A lower bound from overlapping impurity models for a C₁₂H₁₂ hydrocarbon with one heptagon in the Hubbard model

The molecule is C₁₂H₁₂, with the SMILES C=CC(=C)C1=CC=CC(=C)C=C1. Its 12 carbons, numbered in that order, have one π orbital each, and the 12 bonds are 1–2–3–4, 5–6–7–8–9–10, 11–12, 3–5, 5–12 and 9–11. The Hamiltonian is H = −t Σ hᵢⱼ + U Σ nᵢ↑nᵢ↓, where hᵢⱼ = Σσ (c†ᵢσ cⱼσ + h.c.) hops along a bond. Here t = 1 and U = 2, so energies are in units of t.

We bound E₀, the lowest energy of this finite lattice model with 12 π electrons, by writing H as small impurity models plus free electrons.

Bounds are rounded outwards (lower ones down, upper ones up). Gaps and their percentages come from the printed numbers.

The Hückel levels are −2.232, −1.849, −1.323, −1.208, −0.628, −0.199, 0.358, 0.656, 0.818, 1.484, 1.967 and 2.157, so 12 free electrons close a shell below a gap of 0.557. The best determinant found, which breaks spin symmetry with |n↑ − n↓| up to 0.59, gives −8.931 and a Lanczos vector of spin 0 over 853,776 determinants gives E₀ ≤ −9.860. The difference, 0.929, serves as the correlation energy.

Let P be the spin-summed density matrix of free electrons at a temperature τ. For τ = 0.3, the best of seven tried for single atoms, the chemical potential is 0.03 and the occupations, each rounded from its full value, are over 1.99 (×2), 1.98, 1.97, 1.80, 1.37, 0.51, 0.22, 0.14, 0.02 and under 0.01 (×2). In P, atom i is tied to just one other orbital, its bath fᵢ ∝ Σ Pᵢⱼcⱼ over j ≠ i. Since 2n↑n↓ = (n − 1)² + (n − 1), we take from H, for each atom, the two-orbital piece (nᵢ − 1)² − vΣσ(c†ᵢσfᵢσ + h.c.) + a(nᵢ − 1) + b(Σσ f†ᵢσfᵢσ − 1), with fᵢ normalized. What remains has no interaction, and the lowest energies of all the parts add up to a lower bound, although the fᵢ overlap. A piece's lowest energy is taken over all electron numbers. Below, fᵢ is row i of 100P, rounded and without its smallest entries; v, a and b are tuned; and the slack is the piece's mean in the trial state less its bound.

atom | fᵢ ∝ | v | a | b | energy ≥ | slack
1 | 81c₂ − 24c₄ − 11c₅ + 5c₁₁ + 4c₇ | 0.29 | −0.19 | −0.19 | −0.2681 | 0.039
2 | 81c₁ + 46c₃ − 7c₆ − 7c₁₂ + 3c₈ | 0.56 | 0.04 | 0.04 | −0.7266 | 0.033
3 | 70c₄ + 46c₂ + 43c₅ − 10c₁₁ − 8c₇ + 3c₁₀ | 0.49 | −0.11 | −0.08 | −0.6004 | 0.060
4 | 70c₃ − 24c₁ − 14c₆ − 13c₁₂ + 6c₈ + 3c₉ − 3c₁₀ | 0.19 | −0.16 | −0.1 | −0.1370 | 0.093
5 | 56c₆ + 53c₁₂ + 43c₃ − 15c₈ − 11c₁ − 9c₉ + 6c₁₀ + 3c₇ + 3c₁₁ | 0.38 | −0.12 | −0.2 | −0.4108 | 0.092
6 | 61c₇ + 56c₅ − 15c₁₁ − 14c₄ − 11c₉ − 7c₂ + 6c₁₀ + 4c₁₂ + 3c₈ | 0.38 | −0.16 | −0.29 | −0.4125 | 0.081
7 | 65c₈ + 61c₆ − 17c₁₀ − 12c₁₂ − 10c₁₁ − 8c₃ + 4c₁ + 3c₅ + 3c₉ | 0.49 | −0.25 | −0.33 | −0.6013 | 0.055
8 | 65c₇ + 49c₉ − 15c₅ − 11c₁₂ + 6c₄ + 6c₁₁ + 3c₂ + 3c₆ − 3c₁₀ | 0.3 | −0.23 | −0.2 | −0.2853 | 0.092
9 | 66c₁₀ + 49c₈ + 48c₁₁ − 11c₆ − 9c₅ + 3c₄ + 3c₇ + 3c₁₂ | 0.67 | −0.53 | −0.46 | −0.9311 | 0.050
10 | 66c₉ − 18c₁₂ − 17c₇ + 6c₅ + 6c₆ + 3c₃ − 3c₄ − 3c₈ − 3c₁₁ | 0.24 | −0.04 | 0.15 | −0.1974 | 0.071
11 | 68c₁₂ + 48c₉ − 15c₆ − 10c₃ − 10c₇ + 6c₈ + 5c₁ + 3c₅ − 3c₁₀ | 0.37 | −0.14 | −0.16 | −0.3932 | 0.068
12 | 68c₁₁ + 53c₅ − 18c₁₀ − 13c₄ − 12c₇ − 11c₈ − 7c₂ + 4c₆ + 3c₉ | 0.51 | −0.17 | −0.19 | −0.6361 | 0.053

The 12 pieces add up to at least −5.5998. H's one-body matrix less theirs has eigenvalues e = −0.925, −0.377, 0.063, 0.194, 0.208, 0.209 (twice), 0.215, 0.311, 0.832, 1.543 and 1.590, and the remainder is Σ e(n − 1) over those orbitals. With 12 electrons Σ e(n − 1) is at least −5.328, so E₀ ≥ −5.328 − 5.5998 = −10.9278. The 12 pieces' slacks add up to 0.787, which is 74% of the 1.0678 between this and the upper bound. The pieces take so much hopping that the gap at the Fermi level shrinks from 0.557 to almost nothing in the remainder.

With P unrounded, τ sets how far the baths reach. A piece can also be a bond with its baths (orthogonalized to it and each other), any one-body terms and tuned shares of U. Each bound is found and verified in about 0.3 s for atoms and 1.5 s for bonds, and gaps are shares of the correlation energy.

τ | neighbours' share of Σ Pᵢⱼ², i ≠ j | E₀ ≥ from 12 atoms | gap | E₀ ≥ from 12 bonds | gap
0.1 | 85% | −11.300 | 155% | −10.307 | 48%
0.2 | 90% | −11.033 | 126% | −10.313 | 49%
0.3 | 93% | −10.910 | 113% | −10.296 | 47%
0.5 | 97% | −10.937 | 116% | −10.252 | 42%
0.7 | 98% | −11.066 | 130% | −10.239 | 41%
1 | 99% | −11.240 | 149% | −10.267 | 44%
2 | 99.9% | −11.463 | 173% | −10.339 | 52%

Without baths, the bounds and gaps are −14.797 (531%) for atoms, −12.944 (332%) for bonds, −11.433 (169%) for triples and −10.479 (67%) for connected sets of four. At best, −10.239 ≤ E₀ ≤ −9.860. At other U, the best of those temperatures give:

U | best determinant | E₀ ≤ | τ | E₀ ≥ from atoms | gap | τ | E₀ ≥ from bonds | gap
0.5 | −13.370 | −13.432 | 0.1 | −13.558 | 203% | 0.1 | −13.470 | 61%
1 | −11.862 | −12.113 | 0.2 | −12.527 | 165% | 0.1 | −12.242 | 51%
4 | −5.220 | −6.747 | 1 | −8.506 | 115% | 1 | −7.293 | 36%
8 | −2.714 | −3.858 | 2 | −5.449 | 139% | 2 | −4.293 | 38%